Casimir bounds for Cr₁₂ as a 12-site fragment of the simple cubic lattice

All 12 sites are Cr³⁺ (s = 3/2). H = Σ J Sᵢ·Sⱼ over 13 bonds (model values, cm⁻¹):
J = 20 on 6–9, 7–8, 8–9, 8–11, 9–10
J = 4 on 1–2, 1–5, 2–7, 3–4, 3–10, 4–12, 5–7, 10–12
Bound E₀, the lowest of its 1.7×10⁷ energies, by splitting H into solvable pieces.

Bounds are rounded outwards (lower ones down, upper ones up). Gaps, the slack and its shares come from the printed numbers.

If H is a sum of pieces, E₀ is at least the sum of their lowest eigenvalues. S(A) sums the spins on the sites A, so S(A)² = Σ s(s+1) + 2Σ Sᵢ·Sⱼ. Two such spins of sizes a and b, coupled to c (written a ⊗ b → c), have S(A)·S(B) = [c(c+1) − a(a+1) − b(b+1)]/2. Images are under the 8 symmetries generated by (3 12) and (1 4)(2 3)(5 12)(6 11)(7 10)(8 9).

Minimizing each bond, E₀ ≥ −8×4×(3/2)×(3/2 + 1) − 5×20×(3/2)×(3/2 + 1) = −495. That would need S₇·S(2,5,8) = −3×3.75 = −11.25, below its minimum −8.25.

A star is a site with some of its neighbours. A linear program shares the couplings among stars:
  10 S₈·S(7,9,11) ≥ −10×(3/2)×(9/2 + 1) = −82.5; likewise S₉·S(6,8,10)
  4 S₂·S(1,7) ≥ −4×(3/2)×(3 + 1) = −24; likewise S₃·S(4,10), S₅·S(1,7) and S₁₂·S(4,10)
  10 S₈·S(7,11) ≥ −10×(3/2)×(3 + 1) = −60; likewise S₉·S(6,10)
Pairs in several pieces get their full J: 2×10 = 20 on 6–9, 7–8, 8–9 (and pairs equivalent by symmetry). So E₀ ≥ −2×82.5 − 4×24 − 2×60 = −381. Bicliques such as S(1,7)·S(2,5) gain nothing.

Any state's mean energy bounds E₀ from above. A collinear state with 2, 4, 5, 6, 8, 10 down satisfies every bond and gives −5×45 − 8×9 = −297. In a coupled state Sᵢ acts as gᵢS(A) (projection theorem), with g = 1 at first. Joining A to B adds the energy K times the product S(A)·S(B), where K = Σ J gᵢgⱼ over the bonds between them:
  Align S(2,5) to 3: g = 1/2.
  Align S(3,12) to 3: g = 1/2.
  Align S(6,10) to 3: g = 1/2.
  Align S(7,9,11) to 9/2: g = 1/3.
  S₁ with S(2,5), 3/2 ⊗ 3 → 3/2: product (3.75 − 3.75 − 12)/2 = −6, K = 2×4×(1/2) = 4, energy −24; g scales by (3.75 − 6)/3.75 = −3/5 and 8/5.
  S(7,9,11) with S₈, 9/2 ⊗ 3/2 → 3: product (12 − 24.75 − 3.75)/2 = −8.25, K = 3×20×(1/3) = 20, energy −165; g scales by (24.75 − 8.25)/12 = 11/8 and −3/8.
  S(1,2,5) with S(6,10), 3/2 ⊗ 3 → 9/2: product (24.75 − 3.75 − 12)/2 = 4.5, K = 0, energy 0; g scales by (3.75 + 4.5)/24.75 = 1/3 and 2/3.
  S(3,12) with S₄, 3 ⊗ 3/2 → 3/2: product (3.75 − 12 − 3.75)/2 = −6, K = 2×4×(1/2) = 4, energy −24; g scales by (12 − 6)/3.75 = 8/5 and −3/5.
  S(1,2,5,6,10) with S(3,4,12), 9/2 ⊗ 3/2 → 3: product (12 − 24.75 − 3.75)/2 = −8.25, K = 2×4×(1/3)×(4/5) = 32/15, energy −17.6; g scales by (24.75 − 8.25)/12 = 11/8 and −3/8.
  S(1…6,10,12) with S(7,8,9,11), 3 ⊗ 3 → 0: product (0 − 12 − 12)/2 = −12, K = 2×4×(11/30)×(11/24) + 2×20×(11/24)×(11/24) = 3509/360, energy −3509/30.
So E₀ ≤ −2×24 − 165 − 17.6 − 3509/30 = −10427/30, with S = 0.

method | certified E₀ | relative gap to −360.36
13 bonds | ≥ −495.00 | 37%
+ 22 stars | ≥ −381.00 | 5.7%
+ 2 bicliques | ≥ −381.00 | 5.7%
+ mixtures of S(A)², S(B)², S(A)·S(B) on pairs, ≤ 6 connected sites, stars or bicliques (0.1 s) | ≥ −381.00 | 5.7%
SDP, ⟨O†O⟩ ≥ 0 for O linear in the spins (26 moments, <0.1 s) | ≥ −495.01 | 37%
SDP, O quadratic (654 moments, 0.5 s) | ≥ −361.32 | 0.27%
collinear | ≤ −297.00 | 18%
coupled | ≤ −347.56 | 3.6%
matrix-product state (80 multiplets kept, S = 0, 0.9 s) | ≤ −360.36 | 0

Uncertified ⟨Sᵢ·Sⱼ⟩, averaged over images, in the matrix-product state (coupled state in brackets): −2.97 (−3.00) on 1–2, −2.49 (−2.11) on 2–7, −2.94 (−2.64) on 6–9, −2.73 (−2.64) on 7–8, −2.31 (−2.75) on 8–9. The last split's slack, −360.36 + 381 = 20.64, divides among its pieces by how far their means in that state (from unrounded correlations) exceed their minima:
piece | mean | minimum | share with images
4 S₂·S(1,7) | −21.84 | −24 | 42%
10 S₈·S(7,11) | −56.7 | −60 | 32%
10 S₈·S(7,9,11) | −79.8 | −82.5 | 26%